Temple's inequality for a Coulomb-plus-quadratic potential in two dimensions

(a) A particle in two dimensions has H = −∇² + V with V = r²/10 + 1/r (ħ²/2m = 1). E₀ is its lowest energy with angular momentum ℓ = 1. Enclose E₀ from the mean and variance of H in simple states, with a proved bound on the next level.
(b) As in (a), with ℓ = 2.

Bounds are rounded outwards (lower ones down, upper ones up), and energy variances are rounded up. Gaps and percentages come from the rounded numbers as printed.

(a) Writing ψ = re^(iθ)f(r) makes f a radial function in 4 dimensions, with ∇²f = f″ + 3f′/r and weight r³.

Let E₁ be the next level in this sector. The harmonic potential V₀ = 9r²/100 has levels eₙ = (3/10)(4n + 4). Since
  r(V − V₀ − 2/5) = r³/100 − 2r/5 + 1 = (r − 4)²(r/100 + 1/25) + (1/25)(r − 3)² ≥ 0
min–max gives E₁ ≥ 12/5 + 2/5 = 14/5.

If E₁ ≥ ρ, then (H − E₀)(H − ρ) ≥ 0, so a state of mean energy η < ρ and variance σ² gives Temple's bounds η − σ²/(ρ − η) ≤ E₀ ≤ η. Take ρ = 14/5.

For f = φ = r² e^(−3r/2), (H + 9/4)f = (r²/10 + 23/(2r) − 8/r²)φ. Averaging over the normalized φ², ⟨rⁿ⁺¹⟩/⟨rⁿ⟩ = (n + 8)/3, so ⟨1/r⁴⟩ = 27/280, ⟨1/r³⟩ = 9/70, ⟨1/r²⟩ = 3/14, ⟨1/r⟩ = 3/7, ⟨r⟩ = 8/3, ⟨r²⟩ = 8 and ⟨r⁴⟩ = 880/9. Then
  (f, (H + 9/4)f) = ⟨r²/10 + 23/(2r) − 8/r²⟩ = 4/5 + 69/14 − 12/7 = 281/70
  ‖(H + 9/4)f‖² = ⟨r⁴/100 + 23r/10 − 8/5 + 529/(4r²) − 184/r³ + 64/r⁴⟩ = 44/45 + 92/15 − 8/5 + 1587/56 − 828/35 + 216/35 = 41239/2520
so η = −9/4 + 281/70 = 247/140 and σ² = 41239/2520 − (281/70)² < 0.251. Thus E₀ ≥ 247/140 − 0.251/(14/5 − 247/140) > 1.521.

So 1.521 ≤ E₀ ≤ 1.765, a gap of 29% of the height above the bottom of the well (0.856). Numerically (uncertified) E₀ ≈ 1.7337. On the same scale the lower bound misses it by 25%, and the upper by 3.7%. By Eckart's inequality this state has a squared overlap of at least (ρ − η)/(ρ − E₀) ≥ (29/28)/(14/5 − 1.521) ≥ 0.8 with the true one.

(b) Writing ψ = r²e^(2iθ)f(r) makes f a radial function in 6 dimensions, with ∇²f = f″ + 5f′/r and weight r⁵.

The harmonic potential V₀ = 9r²/100 has levels eₙ = (3/10)(4n + 6). Since
  r(V − V₀ − 2/5) = r³/100 − 2r/5 + 1 = (r − 4)²(r/100 + 1/25) + (1/25)(r − 3)² ≥ 0
min–max gives E₁ ≥ 3 + 2/5 = 17/5.

Take ρ = 17/5.

For f = φ = r^(3/2) e^(−3r/2), (H + 9/4)f = (r²/10 + 13/r − 33/(4r²))φ. Averaging over the normalized φ², ⟨rⁿ⁺¹⟩/⟨rⁿ⟩ = (n + 9)/3, so ⟨1/r⁴⟩ = 27/560, ⟨1/r³⟩ = 9/112, ⟨1/r²⟩ = 9/56, ⟨1/r⟩ = 3/8, ⟨r⟩ = 3, ⟨r²⟩ = 10 and ⟨r⁴⟩ = 440/3. Then
  (f, (H + 9/4)f) = ⟨r²/10 + 13/r − 33/(4r²)⟩ = 1 + 39/8 − 297/224 = 1019/224
  ‖(H + 9/4)f‖² = ⟨r⁴/100 + 13r/5 − 33/20 + 169/r² − 429/(2r³) + 1089/(16r⁴)⟩ = 22/15 + 39/5 − 33/20 + 1521/56 − 3861/224 + 29403/8960 = 111941/5376
so η = −9/4 + 1019/224 = 515/224 and σ² = 111941/5376 − (1019/224)² < 0.128. Thus E₀ ≥ 515/224 − 0.128/(17/5 − 515/224) > 2.182.

So 2.182 ≤ E₀ ≤ 2.300, a gap of 8.6% of the height above the bottom of the well (1.38). Numerically (uncertified) E₀ ≈ 2.2605. On the same scale the lower bound misses it by 5.7%, and the upper by 2.9%. By Eckart's inequality this state has a squared overlap of at least (ρ − η)/(ρ − E₀) ≥ (1233/1120)/(17/5 − 2.182) ≥ 0.903 with the true one.